Whole electrons as constraints: quartet Ga₂⁻ as its bond stretches, (7e, 8o)

The bond length is set to r = 2.5, 5, 6.3 and 8 Å. At each point H is the Coulomb Hamiltonian of 7 electrons in the 8 active orbitals of a ⁴B₁g CASSCF/cc-pVDZ solution, with 28 inner orbitals (7 ag, 1 b₁g, 3 b₂g, 3 b₃g, 1 au, 7 b₁u, 3 b₂u, 3 b₃u) kept full. This finite model is defined by its integrals in double precision, and its lower bounds say nothing about the continuum.

The active orbitals are rotated to diagonalize their Löwdin population on one side of the bond, A (Ga1), assigned to A if that exceeds ½, and made natural within each side. At 8 Å, A has orbitals 1, 2, 3 and 4 of these (D2h labels; each is a mixture of the two symmetries shown):
1 (ag/b₁u): Ga1 4sσ
2 (b₂g/b₃u): Ga1 4pπ
3 (b₃g/b₂u): Ga1 4pπ
4 (ag/b₁u): Ga1 4pσ
5 (ag/b₁u): Ga2 4sσ
6 (b₂g/b₃u): Ga2 4pπ
7 (b₃g/b₂u): Ga2 4pπ
8 (ag/b₁u): Ga2 4pσ

E(r) is H's lowest quartet eigenvalue, in millihartree (mEh) from −3846.476 hartree, and the stretching energy is E(8 Å) − E(2.5 Å). Do the density-matrix lower bounds share out fractions of an electron, and what does it buy to forbid that?

Energy bounds are rounded outwards (lower ones down, upper ones up). The gaps and percentages that follow come from the printed numbers.

⟨H⟩ is linear in the one- and two-electron density matrices (the moments), so its minimum under conditions that every state obeys is a lower bound, here certified in interval arithmetic. The minimizing moments are called the optimum. With annihilators a, occupations n = a†a and their total N, ⟨B†B⟩ ≥ 0 for any linear combination B of monomials aa (D), a†a† (Q) or a†a (G). For aaa (T1) or a†aa (T2), the three-electron terms cancel in ⟨B†B + BB†⟩ ≥ 0. T2′ is ⟨B†B + CC†⟩ ≥ 0, where C is of type a†aa and B adds single annihilators to it. The moments are averaged over the quartet (Ψ's below, too), and obey the sum rules ⟨S²⟩ = 15/4 and ⟨X(N − 7)⟩ = 0 for X = 1 or a†a.

A count K, meaning a sum of occupations with integer coefficients, has integer eigenvalues, so ⟨(K − j)(K − j − 1)⟩ ≥ 0 for every whole j. This cut is linear in the moments. It says that if ⟨K⟩ has the fractional part f, then K's variance is at least f(1 − f), where G only asks for 0.

Full CI gives a numerically exact trial state Ψ, and a stretching energy of 92.441 mEh. Each lower bound below is followed by its gap to the trial energy, as a share of that. N_A counts the active electrons on A, and is listed by its mean and variance (rounded and uncertified). A ! marks a variance that no state could have.
r | E ≤ | N_A in Ψ | E ≥ by DQG | its N_A | E ≥ by DQG+T1+T2′ | its N_A
2.5 Å | 0.22 | 3.500, 0.614 | −32.3 (35%) | 3.500, 0.464 | −2.71 (3.2%) | 3.500, 0.589
5 Å | 68.92 | 3.500, 0.261 | 40.5 (31%) | 3.500, 0.127 ! | 59.94 (9.7%) | 3.500, 0.096 !
6.3 Å | 83.554 | 3.500, 0.251 | 47.7 (39%) | 3.500, 0.022 ! | 59.6 (26%) | 3.500, 0.002 !
8 Å | 92.661 | 3.500, 0.250 | 45.0 (52%) | 3.500, 0.007 ! | 55.6 (40%) | 3.500, 0.001 !
So at 8 Å, DQG and DQG+T1+T2′ share the charge between the sides as no state or mixture of states could.

At 8 Å, Ψ has the leading weights |20112100⟩ 0.239, |21012010⟩ 0.239, |21002011⟩ 0.239, |20102101⟩ 0.239 (digits are occupations), and the mean occupations 1.96, 0.52, 0.52, 0.51, 1.96, 0.52, 0.52, 0.51. The DQG optimum has 1.91, 0.75, 0.75, 0.09, 1.91, 0.75, 0.75, 0.09. Another quartet lies within 1 mEh of Ψ, so a difference in occupations need not be an error. A search over coefficients 0 and ±1 now adds, at first one at a time, cuts that are violated by over 0.001 (n with no arrow counts both spins). Each line describes the optimum under the cuts above it, only the first few are shown, and a sum marked ≈ was taken before rounding. From DQG, each line's cut is the best of up to six tried, except an opening one for N_A.

From DQG, where E ≥ 45.0:
K = N_A = n₁ + n₂ + n₃ + n₄ has the mean 1.907 + 0.753 + 0.753 + 0.087 ≈ 3.500 and, from its terms' variances and covariances, the variance 0.175 + 0.190 + 0.190 + 0.136 + 2(−0.031 − 0.031 − 0.132 − 0.161 + 0.006 + 0.006) ≈ 0.007, below 0.500×0.500 = 0.250 (in Ψ, 3.500 and 0.250). Imposing ⟨(K − 3)(K − 4)⟩ ≥ 0 gives E ≥ 75.95, with 65% of the gap closed.
K = n₂ + n₃ + n₆ + n₇ − n₄ − n₈ has the mean 1.248 and the variance 0.122, below 0.248×0.752 = 0.186 (in Ψ, 1.034 and 0.175). Imposing ⟨(K − 1)(K − 2)⟩ ≥ 0 gains next to nothing.
K = n₁↑ + n₄ + n₅↑ + n₈ has the mean 2.858 and the variance 0.052, below 0.858×0.142 = 0.122 (in Ψ, 2.983 and 0.044). Imposing ⟨(K − 2)(K − 3)⟩ ≥ 0 gives E ≥ 76.17, with 65% of the gap closed so far.
K = n₁↑ + n₂↓ − n₁↓ has the mean 0.275 and the variance 0.175, below 0.275×0.725 = 0.199 (in Ψ, 0.258 and 0.192). Imposing ⟨K(K − 1)⟩ ≥ 0 gives E ≥ 76.92, with 67% of the gap closed so far.
K = n₁↑ + n₂ has the mean 1.361 and the variance 0.166, below 0.361×0.639 = 0.231 (in Ψ, 1.493 and 0.257). Imposing ⟨(K − 1)(K − 2)⟩ ≥ 0 gives E ≥ 77.75, with 69% of the gap closed so far.

From DQG+T1+T2′, where E ≥ 55.6:
K = N_A = n₁ + n₂ + n₃ + n₄ has the mean 3.500 and the variance 0.001, below 0.500×0.500 = 0.250 (in Ψ, 3.500 and 0.250). Imposing ⟨(K − 3)(K − 4)⟩ ≥ 0 gives E ≥ 91.589, with 97% of the gap closed.

At 5 Å, the orbitals are 1 [Ga1 4sσ, ag/b₁u], 2 [Ga1 4pσ, ag/b₁u], 3 [Ga1 4pπ, b₂g/b₃u], 4 [Ga1 4pπ, b₃g/b₂u], 5 [Ga2 4sσ, ag/b₁u], 6 [Ga2 4pσ, ag/b₁u], 7 [Ga2 4pπ, b₂g/b₃u] and 8 [Ga2 4pπ, b₃g/b₂u], with the first 4 on A. Ψ has the leading weights |20102101⟩ 0.217, |21102001⟩ 0.217, |20012110⟩ 0.217, |21012010⟩ 0.217, and the mean occupations 1.95, 0.52, 0.52, 0.52, 1.95, 0.52, 0.52, 0.52. The DQG optimum has 1.87, 0.53, 0.55, 0.55, 1.87, 0.53, 0.55, 0.55.

From DQG, where E ≥ 40.5:
K = N_A = n₁ + n₂ + n₃ + n₄ has the mean 1.871 + 0.527 + 0.551 + 0.551 ≈ 3.500 and, from its terms' variances and covariances, the variance 0.232 + 0.278 + 0.267 + 0.267 + 2(−0.098 − 0.085 − 0.085 − 0.038 − 0.038 − 0.114) ≈ 0.127, below 0.500×0.500 = 0.250 (in Ψ, 3.500 and 0.261). Imposing ⟨(K − 3)(K − 4)⟩ ≥ 0 gives E ≥ 46.1, with 20% of the gap closed.
K = n₁↑ + n₃↓ − n₁↓ has the mean 0.269 and the variance 0.176, below 0.269×0.731 = 0.197 (in Ψ, 0.258 and 0.195). Imposing ⟨K(K − 1)⟩ ≥ 0 gives E ≥ 47.1, with 23% of the gap closed so far.
K = n₅↑ + n₈↓ − n₅↓ has the mean 0.253 and the variance 0.169, below 0.253×0.747 = 0.189 (in Ψ, 0.258 and 0.195). Imposing ⟨K(K − 1)⟩ ≥ 0 gives E ≥ 48.1, with 27% of the gap closed so far.
K = n₁↑ + n₄↓ − n₁↓ has the mean 0.309 and the variance 0.200, below 0.309×0.691 = 0.214 (in Ψ, 0.258 and 0.195). Imposing ⟨K(K − 1)⟩ ≥ 0 gives E ≥ 48.5, with 28% of the gap closed so far.
K = n₅↑ + n₇↓ − n₅↓ has the mean 0.289 and the variance 0.192, below 0.289×0.711 = 0.205 (in Ψ, 0.258 and 0.195). Imposing ⟨K(K − 1)⟩ ≥ 0 gives E ≥ 49.00, with 30% of the gap closed so far.

From DQG+T1+T2′, where E ≥ 59.94:
K = N_A = n₁ + n₂ + n₃ + n₄ has the mean 3.500 and the variance 0.096, below 0.500×0.500 = 0.250 (in Ψ, 3.500 and 0.261). Imposing ⟨(K − 3)(K − 4)⟩ ≥ 0 gives E ≥ 65.09, with 57% of the gap closed.

The lower bounds after up to 47 such cuts each (at most 12 a round), with the share of each gap that the cut for N_A alone closes, and that all of them close (– if the search found none violated by over 0.001 at the start, or there was no gap):
r | DQG and cuts | N_A alone | all cuts | DQG+T1+T2′ and cuts | N_A alone | all cuts
2.5 Å | −32.3 (35%) | – | 0% | −2.71 (3.2%) | – | –
5 Å | 49.18 (21%) | 20% (E ≥ 46.1) | 31% | 65.09 (4.1%) | 57% (E ≥ 65.09) | 57%
6.3 Å | 70.63 (14%) | 50% (E ≥ 65.53) | 64% | 81.908 (1.8%) | 93% (E ≥ 81.908) | 93%
8 Å | 81.86 (12%) | 65% (E ≥ 75.95) | 77% | 91.589 (1.2%) | 97% (E ≥ 91.589) | 97%

At 8 Å, DQG with cuts (5.9 s, the whole search included) is tighter than DQG+T1+T2′ without (2.1 s). In this orbital space the stretching energy is at least 45.0 − 0.22 = 44.78 mEh by DQG, and at least 91.589 − 0.22 = 91.369 by DQG+T1+T2′ and cuts.